30 strictly correlated electrons in a Gaussian dot with a super-Gaussian core

In the continuous plane, 30 electrons have a density ρ that is the sum of a part ∝ exp(−r³), holding 0.5, and a part ∝ exp(−r²/25), holding 29.5. Pairs at distance d repel with w = 1/d. V is the least mean repulsion of any plan, a joint distribution of the 30 positions with density ρ.

Bounds on V and on integrals are rounded outwards (lower ones down, upper ones up), and percentages come from the printed numbers unless stated otherwise. The tangent's constant term is rounded down.

For a closed-form bound, project each position stereographically to a unit vector X in three dimensions, with r = 3.3 on the equator. Then 1/d = cc′/|X − X′| for c² = 6.6/(10.89 + r²). By its tangent in |X − X′|² near 1.45², 1/|X − X′| is at least 0.7064 + 0.328 X·X′. The pair sums are squares of Σc and ΣcX less self-terms, and a mean square is at least the squared mean. With ∫ρc ≥ 14.94, ∫ρc² ≤ 8.067 and |∫ρcX| ≥ 0.41, this gives V ≥ ½[0.7064(14.94² − 8.067) + 0.328(0.41² − 8.067)] ≥ 74.6.

Upper bounds. The mean number N(r) within r is 1, 2, … at r = 0.784, 1.16, 1.49, 1.78, 2.03, 2.27, 2.49, 2.71, 2.91, 3.12, 3.32, 3.51, 3.71, 3.91, 4.11, 4.32, 4.53, 4.74, 4.97, 5.20, 5.45, 5.71, 6.00, 6.31, 6.66, 7.07, 7.56, 8.20, 9.20. Cut ρ into 3000 thin annuli of equal weight, deal them into 100 equally likely configurations, optimize each one's angles and rotate it at random. Placing electrons at N(r) = t, 1 + t, 2 + t, … for 0 < t < 1 gives V ≤ 90.162, the zigzag t, 2 − t, 2 + t, 4 − t, 4 + t, … gives 90.087, and annealing the deal gives 90.019 (26 s).

Lower bounds. Suppose w ≥ g = u(r) + u(r′) + Σ_{l≤L} K_l(r, r′) cos lθ at all radii and mutual angles θ, where each kernel K_l is positive semidefinite. Summed over all pairs and self-pairs, its term is a sum of squared multipole moments, which average at least those of ρ (zero for l > 0). So V ≥ 29∫ρu + ½∬ρρK₀ − ½Σ∫ρK_l(r, r). A semidefinite program finds g in 22 radial splines, and interval arithmetic checks it everywhere, lowering it slightly where needed. Gaps to the best plan are relative to its repulsion:
L | unknowns | V ≥ | gap | time | g at r = r′ = 4.1
0 | 253 | 59.138 | 34% | 5 s | 0.122
1 | 506 | 76.334 | 15% | 9 s | 0.172 + 0.080 cos θ
2 | 759 | 83.292 | 7.5% | 11 s | 0.203 + 0.126 cos θ + 0.045 cos 2θ
3 | 1012 | 86.594 | 3.8% | 12 s | 0.223 + 0.155 cos θ + 0.069 cos 2θ + 0.026 cos 3θ
4 | 1265 | 88.269 | 1.9% | 18 s | 0.239 + 0.180 cos θ + 0.090 cos 2θ + 0.044 cos 3θ + 0.016 cos 4θ
6 | 1771 | 89.595 | 0.47% | 24 s | 0.258 + 0.212 cos θ + 0.117 cos 2θ + 0.066 cos 3θ + 0.036 cos 4θ + 0.017 cos 5θ + 0.006 cos 6θ
8 | 2277 | 89.901 | 0.13% | 40 s | 0.269 + 0.231 cos θ + 0.133 cos 2θ + 0.080 cos 3θ + 0.048 cos 4θ + 0.027 cos 5θ + 0.014 cos 6θ + 0.006 cos 7θ + 0.002 cos 8θ
12 | 3289 | 89.941 | 0.087% | 67 s | 0.273 + 0.237 cos θ + 0.139 cos 2θ + 0.085 cos 3θ + 0.052 cos 4θ + 0.031 cos 5θ + 0.017 cos 6θ + 0.009 cos 7θ + 0.004 cos 8θ + 0.001 cos 9θ
Terms of g under 0.0005 in size are left out.

So 89.941 ≤ V ≤ 90.019. What follows is uncertified. In the best plan, multipole fluctuations account for 3% of the unrounded gap (l = 1), 4% (l = 2), 4% (l = 3), 3% (l = 4), 3% (l = 5), 3% (l = 6) and 2% (l = 7). The rest is any other l, w − g on the plan's pairs, and discretization.

The bound's derivative approximates the Kantorovich potential v = δV/δρ; a trap −v would balance the repulsion. The last three columns are averages over the best plan, for an electron at r and for the count within r:
r | N(r) | ρ | v − v(11) | r² × outward force | distance to nearest neighbour | count's variance
0.34 | 0.20 | 0.54 | 6.48 | 0.03 | 1.4 | 0.2
0.6 | 0.61 | 0.51 | 6.40 | 0.14 | 1.5 | 0.2
1.7 | 3.72 | 0.34 | 5.75 | 2.08 | 1.6 | 0.5
2.5 | 7.03 | 0.29 | 5.14 | 4.99 | 1.8 | 0.6
3.2 | 10.41 | 0.25 | 4.56 | 8.72 | 1.9 | 0.4
3.8 | 13.44 | 0.21 | 4.04 | 12.60 | 2.1 | 0.7
4.4 | 16.40 | 0.17 | 3.52 | 16.71 | 2.2 | 0.4
5.2 | 20.00 | 0.13 | 2.85 | 21.85 | 2.4 | 1.1
6 | 23.01 | 0.089 | 2.24 | 25.95 | 2.7 | 0.5
7.2 | 26.29 | 0.047 | 1.47 | 29.29 | 3.4 | 0.5
9.9 | 29.41 | 0.0074 | 0.313 | 31.01 | 5.0 | 0.3
11 | 29.77 | 0.0030 | 0 | 30.75 | 5.9 | 0.2

How closely the rounded series for g follow w at r = r′ = 4.1 (rounded and not yet lowered, they can slightly exceed it):
θ | w | L = 1 | L = 2 | L = 4 | L = 12
15° | 0.934 | 0.249 | 0.364 | 0.530 | 0.711
30° | 0.471 | 0.241 | 0.335 | 0.432 | 0.468
45° | 0.319 | 0.229 | 0.292 | 0.319 | 0.318
60° | 0.244 | 0.212 | 0.244 | 0.232 | 0.245
75° | 0.200 | 0.193 | 0.197 | 0.185 | 0.200
90° | 0.172 | 0.172 | 0.158 | 0.165 | 0.173
105° | 0.154 | 0.151 | 0.131 | 0.154 | 0.153
120° | 0.141 | 0.132 | 0.118 | 0.140 | 0.140
150° | 0.126 | 0.103 | 0.116 | 0.120 | 0.127
180° | 0.122 | 0.092 | 0.122 | 0.121 | 0.122

Each program's dual is a relaxed pair distribution. In any plan 30 + 2⟨Σ_{i<j} cos lθ⟩ is a mean square, but these distributions need to keep it nonnegative only for l ≤ L:
l | L = 1 | L = 2 | L = 4 | L = 12 | plan
1 | 0.3 | 0.1 | 0.2 | 0.2 | 0.2
2 | −830 | 1.9 | 1.1 | 0.3 | 0.9
3 | 114 | −805 | 1.7 | 4 | 3
4 | 869 | 136 | 7 | 2.9 | 2.2
5 | −106 | 85 | −691 | 2.6 | 5
6 | −774 | 807 | 170 | 19 | 23